The ground-state spin of spins 1 and 5/2 on an icosahedron

Sites 1, 3, 4, 5, 6, 8…12 have spin s = 5/2; sites 2, 7 have spin s = 1. H = Σ J Sᵢ·Sⱼ over 30 bonds:
J = 2 on 1–12, 3–6, 4–5, 8–9, 10–11
J = 1 on 1–2, 2–3, 2–4, 2–9, 2–10, 5–7, 6–7, 7–8, 7–11, 7–12
J = −1 on 1–3, 1–6, 1–10, 3–4, 3–5, 4–8, 4–9, 5–6, 5–8, 6–12, 8–11, 9–10, 9–11, 10–12, 11–12
Without diagonalizing, which total spin from 0 to 27 has the least energy E(S)? M is the total Sᶻ.

Bounds, including those in the coupled state's steps, are rounded outwards (lower ones down, upper ones up). Differences and the percentage come from the printed bounds.

Lieb–Mattis fails on the loop 1–3–6–1, with its 1 antiferromagnetic bond. A best collinear state turns 2, 5, 6, 8, 11, 12 down and frustrates 1–6, 3–5, 4–8, 9–11, 10–12, for an energy −181.25 + 2×31.25 = −118.75 and |M| = 0.

S(A) sums the spins on the sites A, and a ⊗ b → c gives the sizes of two spins and of their sum. In a coupled state Sᵢ acts as gᵢS(A) (projection theorem), with g = 1 at first. Joining A to B adds the energy K times the product S(A)·S(B), where K = Σ J gᵢgⱼ over the bonds between them:
  Align S(2,5,8,11) to 17/2: g = 2/17 for s = 1 and 5/17 for s = 5/2, inner bonds −2×1×6.25 = −12.5.
  Align S(3,4,7,9) to 17/2: g = 2/17 for s = 1 and 5/17 for s = 5/2, inner bonds −2×1×6.25 = −12.5.
  S(2,5,8,11) with S₁₀, 17/2 ⊗ 5/2 → 6: product (42 − 80.75 − 8.75)/2 = −23.75, K = 1×(2/17) + 2×(5/17) = 12/17, energy −285/17; g scales by (80.75 − 23.75)/42 = 19/14 and −5/14.
  S(2,5,8,10,11) with S₁₂, 6 ⊗ 5/2 → 17/2: product (80.75 − 42 − 8.75)/2 = 15, K = −1×(−5/14) − 1×(95/238) = −5/119, energy −75/119; g scales by (42 + 15)/80.75 = 12/17 and 5/17.
  S₁ with S(2,5,8,10,11,12), 5/2 ⊗ 17/2 → 6: product (42 − 8.75 − 80.75)/2 = −23.75, K = 1×(228/2023) − 1×(−30/119) + 2×(5/17) = 1928/2023, energy < −22.634; g scales by (8.75 − 23.75)/42 = −5/14 and 19/14.
  S(3,4,7,9) with S₆, 17/2 ⊗ 5/2 → 6: product (42 − 80.75 − 8.75)/2 = −23.75, K = 2×(5/17) + 1×(2/17) = 12/17, energy −285/17; g scales by (80.75 − 23.75)/42 = 19/14 and −5/14.
  S(1,2,5,8,10,11,12) with S(3,4,6,7,9), 6 ⊗ 6 → 0: product (0 − 42 − 42)/2 = −42, K > 1.01338, energy < −42.561.
So min E ≤ −2×12.5 − 2×285/17 − 75/119 − 22.634 − 42.561 < −124.35, with S = 0. A matrix-product state certifies E(0) ≤ −132.25. Any sector with a lower bound above that is out.

Split H − 10M into solvable pieces, whose minima add up to a lower bound. M′ is a piece's own M:
  0.8 S₁·S₂ − 2M′ is least at 5/2 ⊗ 1 → 3/2: 0.8×(−3.5) − 2×(3/2) = −5.8; likewise S₂·S₃, S₂·S₄, S₂·S₉, S₂·S₁₀, S₅·S₇, S₆·S₇, S₇·S₈, S₇·S₁₁ and S₇·S₁₂
  −S₁·S₃ is least at 5/2 ⊗ 5/2 → 5: −6.25; likewise S₁·S₁₀, S₃·S₄, S₄·S₉, S₅·S₆, S₅·S₈, S₆·S₁₂, S₈·S₁₁, S₉·S₁₀ and S₁₁·S₁₂
  −S₁·S₆ is least at 5/2 ⊗ 5/2 → 5: −6.25; likewise S₃·S₅, S₄·S₈, S₉·S₁₁ and S₁₀·S₁₂
  2 S₁·S₁₂ − 8M′ is least at 5/2 ⊗ 5/2 → 3: 2×(−2.75) − 8×3 = −29.5; likewise S₃·S₆, S₄·S₅, S₈·S₉ and S₁₀·S₁₁
  0.2 S₂·S(1,3,4,9,10) is least at 1 ⊗ 25/2 → 23/2: 0.2×(−13.5) = −2.7; likewise S₇·S(5,6,8,11,12)
Bonds in several pieces get their full J: 0.8 + 0.2 = 1 on 1–2 (and bonds equivalent by symmetry). The pieces' fields total 8 + 2 = 10 on 1, 3, 4, 5, 6, 8…12; 5×2 = 10 on 2, 7. The sum is −10×5.8 − 10×6.25 − 5×6.25 − 5×29.5 − 2×2.7 = −304.65, so at M = S, E(S) ≥ −304.65 + 10S. That reaches −132.25 at S ≈ 17.24, and excludes S ≥ 18.

A moment bound minimizes ⟨H⟩ requiring only ⟨O†O⟩ ≥ 0 for spin polynomials O of a given degree (at degree 3, scalars and vectors on connected sites), and that S² acts as S(S+1) in the moments used. Optimality adds two facts about a sector's lowest state: ⟨[H, Sᵢ·Sⱼ×Sₖ]⟩ = 0, and ⟨[O, [H, O]]⟩ ≥ 0 for O = Σ c Sᵢ·Sⱼ. Certified bounds on E(S) (costs are for S = 0), with a dash where one wasn't run:
S | multiplets | degree 1 (10 moments, <0.1 s) ≥ | degree 2 (257, 0.3 s) ≥ | + optimality (257, 0.5 s) ≥ | + degree 3 (3069, 19 s) ≥ | trial ≤
0 | 593,921 | −173.09 | −132.63 | −132.52 | −132.27 | −132.25
1 | 1,729,671 | −172.85 | −132.39 | −132.26 | −131.97 | −131.94
2 | 2,716,426 | −172.39 | −131.88 | – | – | –
3 | 3,477,740 | −171.69 | −131.10 | – | – | –
4 | 3,967,020 | −170.75 | −130.05 | – | – | –
5 | 4,171,630 | −169.58 | −128.73 | – | – | –
6 | 4,111,325 | −168.18 | −127.13 | – | – | –
7 | 3,831,771 | −166.53 | −125.25 | – | – | –
8 | 3,394,831 | −164.66 | −123.10 | – | – | –
9 | 2,867,801 | −162.54 | −120.68 | – | – | –
10 | 2,313,654 | −160.19 | −118.00 | – | – | –
11 | 1,783,804 | −157.59 | −115.06 | – | – | –
12 | 1,314,146 | −154.76 | −111.85 | – | – | –
13 | 924,372 | −151.68 | −108.38 | – | – | –
14 | 619,927 | −148.36 | −104.66 | – | – | –
15 | 395,573 | −144.79 | −100.67 | – | – | –
16 | 239,493 | −140.97 | −96.43 | – | – | –
17 | 137,071 | −136.89 | −91.93 | – | – | –
The spins not listed are already excluded.

Degree 1 removes none; degree 2 removes S = 2 to 17; optimality removes none; degree 3 removes S = 1. E(0) is enclosed to 0.02 (0.015% of 132.25). So the ground state has S = 0, as the collinear state suggests. The lowest level of another spin lies between −131.97 + 132.25 = 0.28 and −131.94 + 132.27 = 0.33 higher.

Uncertified, symmetrized ⟨Sᵢ·Sⱼ⟩ at S = 0 in the last relaxation (trial state in brackets), for one bond of each symmetry class: −2.57 (−2.57) on 1–2, 5.55 (5.55) on 1–3, −5.32 (−5.32) on 1–6, −7.77 (−7.77) on 1–12.